Two fermions and an impurity in a one-dimensional trap

Two identical fermions A of mass 2 and an atom B of mass 3 move on a continuous line, each in a harmonic trap with ħ = ω = 1. Pairs repel by gδ(x − x′), with g(AB) = 1. E is the second level of even parity of the internal motion, without the centre of mass's ½.

Bounds are rounded outwards (lower ones down, upper ones up). Gaps come from the printed numbers.

In mass-scaled coordinates this is a plane oscillator, where a pair of reduced mass μ makes a δ line of strength γ = g√μ: 1√(6/5) = 1.0954 for AB. Each ordering fills a wedge of angle φ, with cos²φ = 1 × (6/5)/2² = 3/10 (56.79°) for AAB and cos²φ = (6/5) × (6/5)/3² = 4/25 (66.42°) for ABA. Free levels are 3, 5, 5, 7, 7, 7, 9, 9, …, and hard cores on all three pairs give 3 + 180°/56.79° in AAB, so 5 ≤ E ≤ 6.170.

In the free states with (3, 1) and (1, 3) quanta along and across AA, √π V = 2 × 1.0954 × [[0.3308, 0.1417], [0.1417, 0.5407]] ≈ [[0.725, 0.310], [0.310, 1.185]], with eigenvalues 0.569 and 1.341, so first order estimates 5 + 0.569/√π = 5.321.

Weinstein weakens each line by letting it act on only n Hermite modes. With G their free resolvent, each negative eigenvalue of 1/γ + G(ε) is a level lifted above ε. One mode for each line lifts this level by less than 0.01.

Rayleigh–Ritz with polynomials in each wedge's polar coordinates gives upper bounds. Gaps are relative to the shift from 5, about 0.320.
n | trial functions | lower | upper | gap | time
1 | hard cores | 5.00 | 6.17 | 366% | 20 ms
2 | 10 | 5.11 | 6.04 | 291% | 20 ms
4 | 36 | 5.32026 | 5.32061 | 0.11% | 30 ms
8 | 78 | 5.32026412 | 5.32026440 | 8.8×10⁻⁵% | 40 ms
So 5.32026412 ≤ E ≤ 5.32026440.

The same methods enclose the other low levels of this symmetry.
level | free | bounds (lower at n = 8) | all cores hard
lowest | 3 | [3.526890, 3.526892] | 1 + 180°/56.79° ≈ 4.170 in AAB
third | 5 | [5.521477, 5.521479] | 1 + 360°/66.42° ≈ 6.420 in ABA
fourth | 7 | [7.053004, 7.053005] | 1 + 360°/56.79° ≈ 7.339 in AAB
fifth | 7 | [7.281467, 7.281468] | 5 + 180°/56.79° ≈ 8.170 in AAB
sixth | 7 | [7.508209, 7.508212] | 3 + 360°/66.42° ≈ 8.420 in ABA

Scaling all couplings:
g(AB) | lower at n = 16 | upper
0.1 | 5.0322671 | 5.0322672
0.5 | 5.1630634 | 5.1630635
2 | 5.5765784 | 5.5765786
10 | 6.0544234 | 6.0544239